Is the CCSD density matrix that of any state? Nitrosoethylene (H₂CCHNO) with C1–C2 at 1.9 Å, (8e, 8o)

The model geometry is planar Cs, with these bond lengths in Å: C1–C2 1.33; C2–N 1.39; N–O 1.22; C1–H1 1.08; C1–H2 1.08; C2–H3 1.09. Angles: N–C2–C1 118°, O–N–C2 117°, H3–C2–C1 123°, H1–C1–C2 120°, H2–C1–C2 122°. Dihedrals: O–N–C2–C1 180°, N–C2–C1–H1 0°. From there C1–C2 is set to 1.9 Å, the pieces moving rigidly. H is the Coulomb Hamiltonian of 8 electrons in the 8 natural orbitals of a ¹A′ CASSCF/cc-pVDZ solution, with 11 inner orbitals (10 a′, 1 a″) kept full. This finite model is defined by its integrals in double precision, and its lower bounds say nothing about the continuum.

Orbitals (Cs labels; main atomic weights):
1 (a′): σ(C2–N); N 2s 52%, N 2p 26%
2 (a′): σ(C2–N); N 2p 65%, C2 2p 16%
3 (a′): σ(C1–C2); C1 2p 38%, C2 2p 37%
4 (a″): π(C1–C2); C2 2p 46%, C1 2p 44%
5 (a″): π*(C1–C2); C1 2p 55%, C2 2p 36%
6 (a′): σ*(C1–C2); C1 2p 33%, C2 2p 30%, C2 2s 18%
7 (a″): π*(C2–N, N–O); N 2p 53%, O 2p 24%
8 (a′): σ*(C2–N); C2 2p 38%, N 2p 29%

The determinant Φ with occupations |22220000⟩ lies at −206.5083 hartree. E is H's lowest singlet eigenvalue, in millihartree (mEh) from there, and −E will be called the correlation energy. Which positivity conditions do the CCSD moments break, and does that take the CCSD energy below E?

Energy bounds are rounded outwards (lower ones down, upper ones up), and the Hartree–Fock, MP2, CCSD and CCSD(T) energies towards E. The bounds' gaps, and the percentages that follow, come from the printed numbers.

⟨H⟩ is linear in the one- and two-electron density matrices (the moments), so its minimum under conditions that every state obeys is a lower bound, here certified in interval arithmetic. The minimizing moments are called the optimum. With annihilators a, occupations n = a†a and their total N, ⟨B†B⟩ ≥ 0 for any linear combination B of monomials aa (D), a†a† (Q) or a†a (G). For aaa (T1) or a†aa (T2), the three-electron terms cancel in ⟨B†B + BB†⟩ ≥ 0. The moments are spin-invariant, and obey the sum rules ⟨X(N − 8)⟩ = ⟨XS_z⟩ = 0 for X = 1 or a†a.

Full CI (900 ¹A′ functions) gives a state Ψ with the leading weights |22220000⟩ 0.803, |22202000⟩ 0.123, |22111100⟩ 0.026, |22020200⟩ 0.016, |22002200⟩ 0.0061, |20220002⟩ 0.0041. Ψ proves E ≤ −152.711 and is numerically exact, so a lower bound's gap to that is its own slack. MP2, CCSD (iterated from the CISD amplitudes) and CCSD(T) are floating-point values for the same H, on the restricted Hartree–Fock solution that Φ relaxes to. Its HOMO–LUMO gap is 0.34 hartree. In mEh from Φ, it lies at −2.611, MP2 at −114.700, CCSD at −147.555 and CCSD(T) at −151.513.

The CCSD moments are symmetrized matrix elements between its left (Λ) and right states. They obey the sum rules and give its energy, but since the two states differ, squares need not be positive. Like the optima, they are uncertified. In this selection, n with no arrow counts both spins, and S is an orbital's spin.
rounded mean of | Ψ | CCSD | DQG+T1+T2 | DQG
n₁ | 1.985 | 1.986 | 1.985 | 1.977
n₂ | 1.976 | 1.977 | 1.974 | 1.956
n₃ | 1.924 | 1.929 | 1.921 | 1.914
n₄ | 1.700 | 1.725 | 1.702 | 1.699
n₅ | 0.295 | 0.271 | 0.293 | 0.305
n₆ | 0.077 | 0.072 | 0.080 | 0.086
n₇ | 0.022 | 0.019 | 0.023 | 0.033
n₈ | 0.021 | 0.020 | 0.022 | 0.028
a†₅↑a†₅↓a₄↓a₄↑ | −0.330 | −0.320 | −0.328 | −0.326
a†₆↑a†₆↓a₃↓a₃↑ | −0.145 | −0.141 | −0.147 | −0.159
a†₈↑a†₈↓a₂↓a₂↑ | −0.070 | −0.071 | −0.071 | −0.080
S₃·S₄ | −0.018 | −0.020 | −0.019 | −0.020
S₅·S₆ | −0.018 | −0.020 | −0.018 | −0.020

An eigenvalue is the least value of a condition's mean square over B with coefficients of norm 1. For the CCSD moments:
condition | eigenvalue | its operator B
D | −0.0013 | 0.68 a₅↓a₅↑ − 0.66 a₆↓a₆↑ + 0.24 a₄↓a₄↑ − 0.11 a₇↓a₅↑ + 0.11 a₇↑a₅↓ + …
Q | −0.0012 | 0.83 a†₃↑a†₃↓ − 0.50 a†₄↑a†₄↓ − 0.18 a†₅↑a†₅↓ + 0.11 a†₆↑a†₆↓ + …
G | −0.0018 | 0.60 a†₃↑a₆↑ + 0.60 a†₃↓a₆↓ − 0.35 a†₄↑a₅↑ − 0.35 a†₄↓a₅↓ + …
T1 | −0.00057 | 0.57 a₅↑a₄↓a₃↑ − 0.55 a₅↓a₄↑a₃↑ + 0.51 a₆↑a₄↓a₄↑ − 0.16 a₆↑a₃↓a₃↑ + 0.12 a₆↑a₅↓a₅↑ + …
T2 | −0.0032 | 0.47 n₅↓a₄↑ + 0.45 n₅↑a₄↑ − 0.43 a†₄↓a₅↓a₅↑ − 0.30 n₄↓a₄↑ + 0.23 a†₆↑a₅↑a₃↑ + …

CCSD violates D, for example on orbitals 4 [π(C1–C2)] and 5 [π*(C1–C2)]. Take B₁ = a₄↓a₄↑ and B₂ = a₅↓a₅↑.
rounded mean of | Ψ | CCSD
B₁†B₁ = n₄↑n₄↓ | 0.8339 | 0.8461
B₂†B₂ = n₅↑n₅↓ | 0.1326 | 0.1203
B₁†B₂ = a†₄↑a†₄↓a₅↓a₅↑ | −0.3299 | −0.3199
In the last column the cross term's size exceeds the Cauchy–Schwarz limit √(0.8461×0.1203) = 0.3190. For B = 3B₁ + 8B₂, ⟨B†B⟩ = 9×0.8461 + 64×0.1203 − 48×0.3199 = −0.0411, against 0.1563 in Ψ.

CCSD violates Q, for example on orbitals 3 [σ(C1–C2)] and 6 [σ*(C1–C2)]. Take B₁ = a†₆↑a†₆↓ and B₂ = a†₃↑a†₃↓.
rounded mean of | Ψ | CCSD
B₁†B₁ = (1−n₆↑)(1−n₆↓) = 1 − n₆↑ − n₆↓ + n₆↑n₆↓ | 0.9463 | 0.9487
B₂†B₂ = (1−n₃↑)(1−n₃↓) = 1 − n₃↑ − n₃↓ + n₃↑n₃↓ | 0.0233 | 0.0206
B₁†B₂ = a₆↓a₆↑a†₃↑a†₃↓ = a†₃↑a†₃↓a₆↓a₆↑ | −0.1446 | −0.1414
In the last column the cross term's size exceeds the Cauchy–Schwarz limit √(0.9487×0.0206) = 0.1398. For B = B₁ + 7B₂, ⟨B†B⟩ = 0.9487 + 49×0.0206 − 14×0.1414 = −0.0215, against 0.0636 in Ψ.

CCSD violates G, for example on orbitals 3 [σ(C1–C2)], 4 [π(C1–C2)], 5 [π*(C1–C2)] and 6 [σ*(C1–C2)]. Take B₁ = a†₆↑a₃↓, B₂ = a†₄↑a₅↓ and B₃ = a†₃↑a₆↓.
rounded mean of | Ψ | CCSD
B₁†B₁ = n₃↓(1−n₆↑) = n₃↓ − n₃↓n₆↑ | 0.9509 | 0.9542
B₂†B₂ = (1−n₄↑)n₅↓ = n₅↓ − n₄↑n₅↓ | 0.1377 | 0.1261
B₃†B₃ = (1−n₃↑)n₆↓ = n₆↓ − n₃↑n₆↓ | 0.0276 | 0.0258
B₁†B₂ = a†₃↓a₆↑a†₄↑a₅↓ = −a†₃↓a†₄↑a₆↑a₅↓ | 0.0660 | 0.0700
B₁†B₃ = a†₃↓a₆↑a†₃↑a₆↓ = −a†₃↑a†₃↓a₆↓a₆↑ | 0.1446 | 0.1414
B₂†B₃ = a†₅↓a₄↑a†₃↑a₆↓ = −a†₃↑a†₅↓a₆↓a₄↑ | 0.0325 | 0.0363
For B = B₁ + 2B₂ − 8B₃, the last column gives ⟨B†B⟩ = 0.9542 + 4×0.1261 + 64×0.0258 + 4×0.0700 − 16×0.1414 − 32×0.0363 = −0.0342, against 0.1785 in Ψ.

The lower bounds L are:
conditions | L | gap over −E | seconds
DQ | −1467.620 | 861% | 0.4
DQG | −171.964 | 13% | 0.5
DQG+T1 | −159.848 | 4.7% | 1.2
DQG+T1+T2 | −153.818 | 0.72% | 8.6
Each comes with an identity ⟨H⟩ − L = a sum of squares, which holds for any moments that obey the sum rules. Split by condition, the certificates found give, in mEh:
certificate | moments | D | Q | G | T1 | T2 | rounding | ⟨H⟩ − L
DQ | Ψ | 662.972 | 651.936 | – | – | – | 0.001 | 1314.909
DQ | CCSD | 668.597 | 651.468 | – | – | – | 0.000 | 1320.065
DQG | Ψ | 2.691 | 2.266 | 14.295 | – | – | 0.001 | 19.253
DQG | CCSD | 2.724 | 2.258 | 19.426 | – | – | 0.001 | 24.409
DQG+T1 | Ψ | 0.706 | 0.379 | 2.337 | 3.714 | – | 0.001 | 7.137
DQG+T1 | CCSD | 0.202 | 0.236 | 7.726 | 4.128 | – | 0.001 | 12.293
DQG+T1+T2 | Ψ | 0.011 | 0.007 | 0.477 | 0.028 | 0.583 | 0.001 | 1.107
DQG+T1+T2 | CCSD | 0.016 | 0.060 | 2.724 | 0.068 | 3.394 | 0.001 | 6.263

CCSD is at least 5.156 mEh above E (about 3.4% of −E), although no state has its moments. CCSD(T) is at least 1.198 mEh above E (about 0.78% of −E). MP2 is at least 38.011 mEh above E (about 25% of −E).